Two-sided bounds for a Dirac particle in a Woods–Saxon well

In the continuum in three dimensions (ħ = c = 1, unit mass), the radial Dirac equations are G′ + κG/r = (1 + E − V)F and F′ − κF/r = (1 − E + V)G, with V = −0.8/(1 + e^(r − 6)). Bound the lowest level above −1 for κ = −1 (1s1/2), κ = −2 (2p3/2) and κ = 1 (2p1/2). Errors are relative to the binding energy 1 − E.

Bounds are rounded outwards (lower ones down, upper ones up). Errors come from the printed numbers.

Eliminating F shows that Q = ∫[(G′ + κG/r)²/(1 + E − V) + (1 − E + V)G²] dr vanishes on an eigenfunction. Its denominator is positive for E > −1, as V ≤ 0. Completing the square with any guess y(r) for −F/G gives Q ≥ ∫(1 + y²)(L − E)G² dr, where L = V + (1 − y² + y′ − 2κy/r)/(1 + y²). So E ≥ inf L. Since Q falls as E rises, any G with Q < 0 at a trial energy under 1 puts a level below it (Talman's minimax). Averages are taken in G². From a simple start, and with coefficients from convex optimization, each step adds the term that does best and can be rounded and proved in interval arithmetic, with near ties going to the shorter formula. A few of the others, picked by rank, are compared with it, using unrounded and uncertified optima. The tables give L at a few radii, the lower bound's error, and the time to round and prove it. Errors are measured from the middle of a validated node count's interval.

Take κ = −1 (1s1/2).
1. With y = 0.2, L = V + (0.96 + 0.4/r)/1.04 ≥ 0.288, tightest at r ≈ 3.1.
2. Adding r/√(100 + r²) removes 63% of the error. That gain would be 94% as large with e^(−0.1r) and 42% with 1/(2 + r). The constant drops out. With y = 0.6r/√(100 + r²), y′ + 2y/r = 1.2(150 + r²)/(100 + r²)^(3/2) and L ≥ 0.341, tightest at r ≈ 3.3.
A node count gives 0.372410 < E < 0.372411.
step | L(0.7) | L(1.7) | L(2.9) | L(4.3) | L(6) | error | time
1 | 0.677 | 0.360 | 0.290 | 0.336 | 0.587 | 13% | 30 ms
2 | 0.379 | 0.365 | 0.344 | 0.366 | 0.554 | 5.0% | 60 ms
G = r e^(−0.51r) has ⟨V⟩ ≈ −0.71361 and ⟨0.51²/(1.41 − V)⟩ ≈ 0.12321, whose sum is below −0.59, so E ≤ 0.41 (6.0%). G = r e^(−0.0751r²) has ⟨V⟩ ≈ −0.7376623 and ⟨(0.1502r)²/(1.37302 − V)⟩ ≈ 0.1106747, whose sum is below −0.62698, so E ≤ 0.37302 (0.097%). The Schrödinger equation gives about 0.37368, rest mass included, which these bounds exclude even without the node count.

Take κ = −2 (2p3/2).
1. With y = 0.3, L = V + (0.91 + 1.2/r)/1.09 ≥ 0.404, tightest at r ≈ 3.8.
2. Adding r e^(−0.5r) removes 76% of the error. That gain would be 73% as large with r/(4 + r²). With y = 0.59 − 0.57r e^(−0.5r), y′ + 4y/r = 2.36/r + 0.285(r − 10)e^(−0.5r) and L ≥ 0.48, tightest at r ≈ 2.5.
A node count gives 0.504661 < E < 0.504662.
step | L(1) | L(2.5) | L(3.7) | L(5) | L(7) | error | time
1 | 1.141 | 0.499 | 0.405 | 0.470 | 0.777 | 20% | 20 ms
2 | 0.852 | 0.481 | 0.481 | 0.505 | 0.679 | 5.0% | 0.1 s
G = r² e^(−0.66r) has ⟨V⟩ ≈ −0.65947 and ⟨0.66²/(1.541 − V)⟩ ≈ 0.19950, whose sum is below −0.459, so E ≤ 0.541 (7.3%). G = r² e^(−0.0845r²) has ⟨V⟩ ≈ −0.6940987 and ⟨(0.169r)²/(1.50523 − V)⟩ ≈ 0.1993260, whose sum is below −0.49477, so E ≤ 0.50523 (0.11%).

Take κ = 1 (2p1/2).
1. With y = −1.36/r + 0.2, y′ − 2y/r = 4.08/r² − 0.4/r and L ≥ 0.402, tightest at r ≈ 0 and 3.6.
2. Adding r e^(−0.5r) removes 81% of the error. That gain would be 95% as large with r/(100 + r²). With y = −1.31/r + 0.59 − 0.585r e^(−0.5r), y′ − 2y/r = 3.93/r² − 1.18/r + 0.2925(2 + r)e^(−0.5r) and L ≥ 0.476, tightest at r ≈ 2.3 and 4.3.
3. Adding r e^(−2r) removes 45% of the error. That gain would be 76% as large with r/√(1 + r²). With y = −0.7/r + 0.589 − 0.857r e^(−0.5r) − 3.6r e^(−2r), y′ − 2y/r = 2.1/r² − 1.178/r + 0.4285(2 + r)e^(−0.5r) + 3.6(1 + 2r)e^(−2r) and L ≥ 0.4839, tightest at r ≈ 2.7, 4.3 and ∞.
A node count gives 0.493496 < E < 0.493497.
step | L(1) | L(2.3) | L(3.6) | L(4.9) | L(7) | error | time
1 | 0.627 | 0.472 | 0.403 | 0.476 | 0.811 | 18% | 80 ms
2 | 0.656 | 0.476 | 0.480 | 0.485 | 0.632 | 3.5% | 0.2 s
3 | 0.5002 | 0.4853 | 0.4853 | 0.4898 | 0.6036 | 1.9% | 0.3 s
G = r² e^(−0.66r) has ⟨V⟩ ≈ −0.65947 and ⟨(3/r − 0.66)²/(1.53 − V)⟩ ≈ 0.18889, whose sum is below −0.47, so E ≤ 0.53 (7.2%). G = r² e^(−0.0823r²) has ⟨V⟩ ≈ −0.6894976 and ⟨(3/r − 0.1646r)²/(1.4941 − V)⟩ ≈ 0.1835943, whose sum is below −0.5059, so E ≤ 0.4941 (0.12%).

Without the node counts, the best bounds above put E(−2) − E(−1) between 0.106 and 0.165, and E(1) − E(−2) between −0.022 and 0.015, which leaves the sign of this spin–orbit splitting open.